A ±J spin glass on the square lattice, repeating every 16 sites

The infinite square lattice consists of the integer points (x, y), with metric R² = x² + y². Spins σ = ±1 have H = −Σ J σσ′, with bonds on the pairs at R² = 1. The couplings have periods (4,0) and (0,4). Counting x from 0 along each row, the rows y = 0 to 3 of a cell are abcd, efgh, ijkl, mnop. Two letters name a bond, which may cross into the next cell. Unless listed, J = 1.

Sample 1: J = −1 on ad, am, dh, eh, gk, ko.
Sample 2: J = −1 on bc, ei, fj, ij, im, kl, mn, no.
Sample 3: J = −1 on ad, am, co, dp, eh, ei, gk, hl, im, jk, ko, mp, no, op.
Sample 4: J = −1 on ae, fj, gk, mn.

Bound each sample's ground-state energy per cell, E₀, over all configurations of the infinite lattice.

Per cell, E = −S + 2W, where S is the sum of the strengths |J|, and W is that sum over the broken (positive) terms. A loop with a negative product of J is frustrated: it must break a bond. If such loops are weighted so that those through each term add to at most its strength, their total weight is at most W. Those tried here repeat no letter, and loops must close in the infinite lattice.

Sample 1 has S = 32. Its shortest candidates have 4 terms (abnm, adhe, cdhg, ehli, fgkj, ghlk, jkon, klpo), and the best weights give W ≥ 5. Breaking ab, dh, hl, jk, lp in every cell would pay for these, but gives aefbnm no break. Allowing up to 6, 8 terms (24, 88 candidates) gives 16/3, 6.
The certificate puts weight 1 on cdhg, ehli, fgkj, klpo, abconjim, adpmnbfe. So E₀ ≥ −32 + 2·6 = −20.
Setting σ = +1 on the whole cell breaks ad, am, dh, eh, gk, ko, so W = 6 and E₀ = −20. The shortest loops proved 83% of W.

Sample 2 has S = 32. Its shortest candidates have 4 terms (abnm, bcgf, efji, ehli, fgkj, ghlk, ijnm, ilpm, jkon, klpo), and the best weights give W ≥ 6.
The certificate puts weight 1 on abnm, bcgf, efji, ghlk, ilpm, jkon. So E₀ ≥ −32 + 2·6 = −20.
Setting σ = +1 only on j, n breaks bc, bn, ei, im, jk, kl, so W = 6 and E₀ = −20. A ground state can break terms with spare strength only at zero density, and here these are ad, ae, cd, co, dh, dp, eh, op.

Sample 3 has S = 32. Its shortest candidates have 4 terms (abnm, cdpo, efji, ehli, ijnm, jkon), and the best weights give W ≥ 4.
The certificate puts weight 1 on abnm, cdpo, ehli, jkon. So E₀ ≥ −32 + 2·4 = −24.
Setting σ = +1 only on k, l, m, p, and reversing all spins with each step of (4,0), breaks co, ei, mn, no, so W = 4 and E₀ = −24. Strength is spare on ad, ae, bc, bf, cg, dh, ef, fg, fj, gh, gk, ij, im, kl, lp, mp.

Sample 4 has S = 32. Its shortest candidates have 4 terms (abfe, abnm, adhe, efji, ghlk, ijnm), and the best weights give W ≥ 4.
The certificate puts weight 1 on abnm, adhe, efji, ghlk. So E₀ ≥ −32 + 2·4 = −24.
Setting σ = +1 on the whole cell breaks ae, fj, gk, mn, so W = 4 and E₀ = −24. Strength is spare on bc, bf, cd, cg, co, dp, fg, il, im, jk, jn, ko, lp, mp, no, op.

All this took 0.2 s, with the cell's loops already listed.